A triangle in the magnetic field B = 6

The vertices are (0, 0), (3, 2) and (1, 3). Bound the lowest eigenvalue λ₁ of the continuum (−i∇ − A)², with curl A = B and hard walls.

Bounds, including that on |A|, are rounded outwards (lower ones down, upper ones up). Percentages come from the printed bounds.

The flux is 6×3.5/2π = 3.34 quanta. Take A = B(0.2x − 0.5y + 0.7, 0.5x − 0.2y − 0.4).

corner | A/B | squared
(0, 0) | (0.7, −0.4) | 0.65
(3, 2) | (0.3, 0.7) | 0.58
(1, 3) | (−0.6, −0.5) | 0.61

So |A| ≤ 0.807B, and by the triangle inequality no √λₙ moves faster than 0.807 per unit of B. If the bound so carried for level n exceeds Ritz value n − 1, Lehmann–Goerisch restores tight lower bounds below n. Each step thus spends at least one level. At B = 0, where Lehmann–Goerisch starts the chain from Liu's bound on a higher level, 7.0234 ≤ λ₁ ≤ 7.0235. Each row carries one bound to the next field, checks it against the Ritz value below it, and encloses λ₁ there.

at the old B | new B | carried bound | Ritz | λ₁
λ₂₉ ≥ 130.5 | 0.3 | (√130.5 − 0.2421)² ≥ 125.0 | λ₂₈ ≤ 122.7 | 7.027 to 7.028
λ₂₅ ≥ 115.8 | 0.55 | (√115.8 − 0.20175)² ≥ 111.4 | λ₂₄ ≤ 109.6 | 7.037 to 7.038
λ₂₃ ≥ 107.3 | 0.85 | (√107.3 − 0.2421)² ≥ 102.3 | λ₂₂ ≤ 100.9 | 7.055 to 7.056
λ₂₂ ≥ 100.1 | 0.9 | (√100.1 − 0.04035)² ≥ 99.29 | λ₂₁ ≤ 98.07 | 7.059 to 7.060
λ₂₁ ≥ 97.27 | 0.95 | (√97.27 − 0.04035)² ≥ 96.47 | λ₂₀ ≤ 94.34 | 7.063 to 7.064
λ₂₀ ≥ 93.52 | 1.3 | (√93.52 − 0.28245)² ≥ 88.13 | λ₁₉ ≤ 87.54 | 7.099 to 7.100
λ₁₈ ≥ 85.01 | 1.5 | (√85.01 − 0.1614)² ≥ 82.05 | λ₁₇ ≤ 81.24 | 7.124 to 7.125
λ₁₇ ≥ 80.86 | 1.7 | (√80.86 − 0.1614)² ≥ 77.98 | λ₁₆ ≤ 77.33 | 7.152 to 7.153
λ₁₆ ≥ 76.98 | 1.85 | (√76.98 − 0.12105)² ≥ 74.87 | λ₁₅ ≤ 73.84 | 7.176 to 7.177
λ₁₅ ≥ 73.46 | 2.2 | (√73.46 − 0.28245)² ≥ 68.69 | λ₁₄ ≤ 67.94 | 7.239 to 7.240
λ₁₄ ≥ 67.79 | 2.45 | (√67.79 − 0.20175)² ≥ 64.50 | λ₁₃ ≤ 63.78 | 7.291 to 7.292
λ₁₃ ≥ 63.67 | 2.75 | (√63.67 − 0.2421)² ≥ 59.86 | λ₁₂ ≤ 59.59 | 7.360 to 7.361
λ₁₂ ≥ 59.40 | 3 | (√59.40 − 0.20175)² ≥ 56.33 | λ₁₁ ≤ 55.70 | 7.423 to 7.424
λ₁₁ ≥ 55.58 | 3.35 | (√55.58 − 0.28245)² ≥ 51.44 | λ₁₀ ≤ 51.23 | 7.521 to 7.522
λ₁₀ ≥ 51.10 | 3.65 | (√51.10 − 0.2421)² ≥ 47.69 | λ₉ ≤ 47.30 | 7.613 to 7.614
λ₉ ≥ 47.23 | 4.2 | (√47.23 − 0.44385)² ≥ 41.32 | λ₈ ≤ 40.84 | 7.801 to 7.802
λ₈ ≥ 40.80 | 4.3 | (√40.80 − 0.0807)² ≥ 39.77 | λ₇ ≤ 39.38 | 7.837 to 7.838
λ₇ ≥ 39.35 | 4.95 | (√39.35 − 0.52455)² ≥ 33.04 | λ₆ ≤ 32.70 | 8.096 to 8.097
λ₆ ≥ 32.68 | 5.4 | (√32.68 − 0.36315)² ≥ 28.65 | λ₅ ≤ 28.37 | 8.295 to 8.296
λ₅ ≥ 28.36 | 5.85 | (√28.36 − 0.36315)² ≥ 24.62 | λ₄ ≤ 24.46 | 8.508 to 8.509
λ₄ ≥ 24.44 | 6 | (√24.44 − 0.12105)² ≥ 23.25 | λ₃ ≤ 18.56 | 8.58329 to 8.58330

After 21 steps with 676 quintic functions (5.0 s), 8.58329 ≤ λ₁ ≤ 8.58330, a width of 0.00064% of the magnetic shift, which is about 8.58330 − 7.0234 = 1.5599. Also 13.22 ≤ λ₂ ≤ 13.23 and 18.55 ≤ λ₃ ≤ 18.56. The Landau bound λ₁ ≥ B reaches 70% of λ₁, and the diamagnetic bound, which is the field-free 7.0234, reaches 82%. Uncertified, the field-free state has the position covariance C ≈ [0.106, 0.028; 0.028, 0.105], so its shift B² det C/tr C ≈ 1.77 in the best linear gauge is 1.13 times the true one.